Local energies for the quantum Fredrickson–Andersen model on an open chain of four sites

The bonds ⟨ij⟩ are 1–2, 2–3, 3–4. Each site is 0 or 1 (excited, at energy δ), and at least one is excited. A site flips with amplitude −g times its number of excited neighbours. Enclose the lowest eigenvalue E₀ for
  (a) g = 1 on sites 1, 4 and 3 elsewhere; δ = 6 on sites 1, 4 and 4 elsewhere
  (b) g = 1; δ = 3
  (c) g = 3; δ = 2

Bounds are rounded outwards (lower ones down, upper ones up). Percentages come from the rounded numbers as printed.

(a) No off-diagonal element is positive, so by Perron–Frobenius some ground state is nonnegative and has every symmetry. Up to the site permutation (1 4)(2 3), the amplitudes (with their weights) are ψ₁ on 1000 (2), ψ₂ on 0100 (2), ψ₃ on 1100 (2), ψ₄ on 1010 (2), ψ₅ on 1001 (1), ψ₆ on 0110 (1), ψ₇ on 1110 (2), ψ₈ on 1101 (2), ψ₉ on 1111 (1). The weight w counts the configurations that share an amplitude. H is symmetric for the squared norm Σ wψ², and ⟨H⟩ = Σ wψ(Hψ)/Σ wψ². On the amplitudes, H acts as
  (Hψ)₁ = 6ψ₁ − 3ψ₃
  (Hψ)₂ = 4ψ₂ − ψ₃ − 3ψ₆
  (Hψ)₃ = −3ψ₁ − ψ₂ + 10ψ₃ − 3ψ₇
  (Hψ)₄ = 10ψ₄ − 6ψ₇ − ψ₈
  (Hψ)₅ = 12ψ₅ − 6ψ₈
  (Hψ)₆ = −6ψ₂ + 8ψ₆ − 2ψ₇
  (Hψ)₇ = −3ψ₃ − 6ψ₄ − ψ₆ + 14ψ₇ − ψ₉
  (Hψ)₈ = −ψ₄ − 3ψ₅ + 16ψ₈ − 6ψ₉
  (Hψ)₉ = −2ψ₇ − 12ψ₈ + 20ψ₉
The row sums are 3, 0, 3, 3, 6, 0, 3, 6, 6, so E₀ ≥ 0 (Gershgorin).

For any positive ψ, the lowest level is a weighted average of the entry-by-entry ratios Hψ/ψ, as the overlap of ψ with that nonnegative ground state shows. So the least ratio is a lower bound (Barta), while ⟨H⟩ is an upper bound. ψ = (1, 3, 1, 1, 1, 3, 1, 1, 1) gives Hψ = (3, 2, 1, 3, 6, 4, 1, 6, 6), with ratios of about 3, 0.67, 1, 3, 6, 1.33, 1, 6, 6. The least gives E₀ ≥ 2/3 ≥ 0.6666, and ⟨H⟩ = (6 + 12 + 2 + 6 + 6 + 12 + 2 + 12 + 6)/(2 + 18 + 2 + 2 + 1 + 9 + 2 + 2 + 1) = 64/39 ≤ 1.6411.

ψ = (3, 15, 4, 3, 2, 14, 4, 2, 2) gives Hψ = (6, 14, 4, 4, 12, 14, 10, 11, 8), with ratios of about 2, 0.93, 1, 1.33, 6, 1, 2.5, 5.5, 4. The least gives E₀ ≥ 14/15 ≥ 0.9333, and ⟨H⟩ = (36 + 420 + 32 + 24 + 24 + 196 + 80 + 44 + 16)/(18 + 450 + 32 + 18 + 4 + 196 + 32 + 8 + 4) = 436/381 ≤ 1.1444.

Hence 0.9333 ≤ E₀ ≤ 1.1444, a gap of 7.4% of the trial energy's depth below the best unsymmetrized configuration (at 4). Numerically (uncertified) E₀ ≈ 1.0418, so the lower bound has 51% of the slack.

(b) Now
  (Hψ)₁ = 3ψ₁ − ψ₃
  (Hψ)₂ = 3ψ₂ − ψ₃ − ψ₆
  (Hψ)₃ = −ψ₁ − ψ₂ + 6ψ₃ − ψ₇
  (Hψ)₄ = 6ψ₄ − 2ψ₇ − ψ₈
  (Hψ)₅ = 6ψ₅ − 2ψ₈
  (Hψ)₆ = −2ψ₂ + 6ψ₆ − 2ψ₇
  (Hψ)₇ = −ψ₃ − 2ψ₄ − ψ₆ + 9ψ₇ − ψ₉
  (Hψ)₈ = −ψ₄ − ψ₅ + 9ψ₈ − 2ψ₉
  (Hψ)₉ = −2ψ₇ − 4ψ₈ + 12ψ₉
The row sums are 2, 1, 3, 3, 4, 2, 4, 5, 6, so E₀ ≥ 1.

ψ = (3, 6, 3, 2, 1, 4, 2, 1, 1) gives Hψ = (6, 11, 7, 7, 4, 8, 6, 4, 4), with ratios of about 2, 1.83, 2.33, 3.5, 4, 2, 3, 4, 4. The least gives E₀ ≥ 11/6 ≥ 1.8333, and ⟨H⟩ = (36 + 132 + 42 + 28 + 4 + 32 + 24 + 8 + 4)/(18 + 72 + 18 + 8 + 1 + 16 + 8 + 2 + 1) = 155/72 ≤ 2.1528.

ψ = (6, 15, 6, 2, 1, 9, 3, 1, 1) gives Hψ = (12, 30, 12, 5, 4, 18, 7, 4, 2), with ratios of about 2, 2, 2, 2.5, 4, 2, 2.33, 4, 2. The least gives E₀ ≥ 2, and ⟨H⟩ = (144 + 900 + 144 + 20 + 4 + 162 + 42 + 8 + 2)/(72 + 450 + 72 + 8 + 1 + 81 + 18 + 2 + 1) = 1426/705 ≤ 2.0227.

Hence 2 ≤ E₀ ≤ 2.0227, a gap of 2.3% of the trial energy's depth below the best unsymmetrized configuration (at 3). Numerically E₀ ≈ 2.0148, so the lower bound has 65% of the slack.

(c) Now
  (Hψ)₁ = 2ψ₁ − 3ψ₃
  (Hψ)₂ = 2ψ₂ − 3ψ₃ − 3ψ₆
  (Hψ)₃ = −3ψ₁ − 3ψ₂ + 4ψ₃ − 3ψ₇
  (Hψ)₄ = 4ψ₄ − 6ψ₇ − 3ψ₈
  (Hψ)₅ = 4ψ₅ − 6ψ₈
  (Hψ)₆ = −6ψ₂ + 4ψ₆ − 6ψ₇
  (Hψ)₇ = −3ψ₃ − 6ψ₄ − 3ψ₆ + 6ψ₇ − 3ψ₉
  (Hψ)₈ = −3ψ₄ − 3ψ₅ + 6ψ₈ − 6ψ₉
  (Hψ)₉ = −6ψ₇ − 12ψ₈ + 8ψ₉
The row sums are −1, −4, −5, −5, −2, −8, −9, −6, −10, so E₀ ≥ −10.

ψ = (1, 2, 2, 3, 2, 4, 4, 3, 4) gives Hψ = (−4, −14, −13, −21, −10, −20, −24, −21, −28), with ratios −4, −7, −6.5, −7, −5, −5, −6, −7, −7. The least gives E₀ ≥ −7, and ⟨H⟩ = (−8 − 56 − 52 − 126 − 20 − 80 − 192 − 126 − 112)/(2 + 8 + 8 + 18 + 4 + 16 + 32 + 18 + 16) = −386/61 ≤ −6.3278.

ψ = (3, 8, 8, 14, 9, 15, 17, 15, 20) gives Hψ = (−18, −53, −52, −91, −54, −90, −111, −99, −122), with ratios of about −6, −6.625, −6.5, −6.5, −6, −6, −6.53, −6.6, −6.1. The least gives E₀ ≥ −53/8 = −6.625, and ⟨H⟩ = (−108 − 848 − 832 − 2548 − 486 − 1350 − 3774 − 2970 − 2440)/(18 + 128 + 128 + 392 + 81 + 225 + 578 + 450 + 400) = −3839/600 ≤ −6.3983.

Hence −6.625 ≤ E₀ ≤ −6.3983, a gap of 2.7% of the trial energy's depth below the best unsymmetrized configuration (at 2). Numerically E₀ ≈ −6.4017, so the lower bound has 99% of the slack.